Rabi model: which of two sectors lies lower

A doublet (σz = ±1, σ₊ = σ₋† = |↑⟩⟨↓|) couples to an untruncated oscillator a. In units of a's quantum,
H = a†a + 0.25σz + 0.6(a + a†)(σ₊ + σ₋).
E₁ is the lowest energy among the states that H connects to |0,↓⟩ (no quanta), and E₂ the same for |0,↑⟩. Enclose E₂ − E₁.

Bounds, which may include a small safety margin, are rounded outwards (lower ones down, upper ones up), and pivots are rounded down. Gaps come from the printed numbers.

First sector. aσ₊ annihilates |0,↓⟩, and a†σ₊ and a†σ₋ alternately generate |0,↓⟩, |1,↑⟩, |2,↓⟩, |3,↑⟩, |4,↓⟩, …. In this chain d(n) = ⟨n|H|n⟩ and β(n) = ⟨n−1|H|n⟩², counting sites from 0.
|2j,↓⟩: d(2j) = 2j − 0.25, β(2j) = 0.36(2j).
|2j+1,↑⟩: d(2j+1) = (2j+1) + 0.25 = 2j + 1.25, β(2j+1) = 0.36(2j+1).
Thus d = −0.25, 1.25, 1.75, 3.25, 3.75, 5.25, 5.75, 7.25, … and β = 0, 0.36, 0.72, 1.08, 1.44, 1.8, 2.16, 2.52, ….

Second sector. aσ₋ annihilates |0,↑⟩, and a†σ₋ and a†σ₊ alternately generate |0,↑⟩, |1,↓⟩, |2,↑⟩, |3,↓⟩, |4,↑⟩, ….
|2j,↑⟩: d(2j) = 2j + 0.25, β(2j) = 0.36(2j).
|2j+1,↓⟩: d(2j+1) = (2j+1) − 0.25 = 2j + 0.75, β(2j+1) = 0.36(2j+1).
Thus d = 0.25, 0.75, 2.25, 2.75, 4.25, 4.75, 6.25, 6.75, … and β = 0, 0.36, 0.72, 1.08, 1.44, 1.8, 2.16, 2.52, ….

In the first sector, ψ = (20, −9, 4, −1) has Σψ² = 498 and Σdψ² = −100 + 101.25 + 28 + 3.25 = 32.5, and the links subtract 2(180√0.36 + 36√0.72 + 4√1.08) ≥ 285.4, so ⟨H⟩ ≤ (32.5 − 285.4)/498 ≤ −0.507. For any weight q > 0, a link can lower the energy by at most qψ(n)² + (β/q)ψ(n−1)², by a completed square. So H ≥ diag R, with R(n) = d(n) − q(n) − β(n+1)/q(n+1) and q(0) = 0. In the second sector, q(2j) = 0.8(2j) and q(2j+1) = 0.8(2j+1) give
R(2j) = 2j + 0.25 − 0.8(2j) − 0.45 = 0.4j − 0.2,
R(2j+1) = 2j + 0.75 − 0.8(2j+1) − 0.45 = 0.4j − 0.5.
Beyond site 3, R(n) ≥ R(5) = 0.3 ≥ x = −0.277, so there the pivots of H − x, eliminated inwards by p(n) = d(n) − x − β(n+1)/p(n+1), are at least q(n). From q(4) = 3.2, rounding down:
p(3): 3.027 − 1.44/3.2 → 2.577
p(2): 2.527 − 1.08/2.577 → 2.107
p(1): 1.027 − 0.72/2.107 → 0.685
p(0): 0.527 − 0.36/0.685 → 0.001
All are positive, so E₂ ≥ −0.277 > −0.507 ≥ E₁.

Conversely, for E₂, ψ = (50, −44, 17, −6) has Σψ² = 4761 and Σdψ² = 625 + 1452 + 650.25 + 99 = 2826.25, and the links subtract 2(2200√0.36 + 748√0.72 + 102√1.08) ≥ 4121.4, so ⟨H⟩ ≤ (2826.25 − 4121.4)/4761 ≤ −0.272. For E₁, q(2j) = 0.9(2j) and q(2j+1) = 0.9(2j+1) give
R(2j) = 2j − 0.25 − 0.9(2j) − 0.4 = 0.2j − 0.65,
R(2j+1) = 2j + 1.25 − 0.9(2j+1) − 0.4 = 0.2j − 0.05.
Beyond site 3, R(n) ≥ R(4) = −0.25 ≥ x = −0.511, and from q(4) = 3.6:
p(3): 3.761 − 1.44/3.6 → 3.361
p(2): 2.261 − 1.08/3.361 → 1.939
p(1): 1.761 − 0.72/1.939 → 1.389
p(0): 0.261 − 0.36/1.389 → 0.001
Hence 0.23 ≤ E₂ − E₁ ≤ −0.272 + 0.511 = 0.239.

With more digits, and the two gaps' sum relative to the splitting of about 0.234:
last site kept | E₁ | E₂ | both gaps/splitting | decided | time
1 | [−0.514, −0.460] | [−0.33, −0.14] | 1.0 | yes | 5 ms
2 | [−0.512, −0.501] | [−0.279, −0.253] | 0.16 | yes | 6 ms
3 | [−0.50940, −0.50841] | [−0.2761, −0.2721] | 0.021 | yes | 6 ms
4 | [−0.509319, −0.509223] | [−0.27509, −0.27475] | 0.0019 | yes | 6 ms
6 | [−0.50930096, −0.50930058] | [−0.2750335, −0.2750318] | 8.9e-6 | yes | 8 ms
So 0.2342670 ≤ E₂ − E₁ ≤ 0.2342692 from the last row, against 0.5 without the coupling. The last row's upper states have ⟨a†a⟩ ≈ 0.220 and ⟨σz⟩ ≈ −0.690, against ⟨a†a⟩ ≈ 0.562 and ⟨σz⟩ ≈ 0.178 (uncertified).

With the couplings scaled by λ:
λ | E₂ − E₁
0.25 | [0.471, 0.472]
0.5 | [0.403, 0.404]
0.75 | [0.318, 0.319]
1 | [0.234, 0.235]
1.25 | [0.158, 0.159]
1.5 | [0.0985, 0.0986]
2 | [0.0285, 0.0286]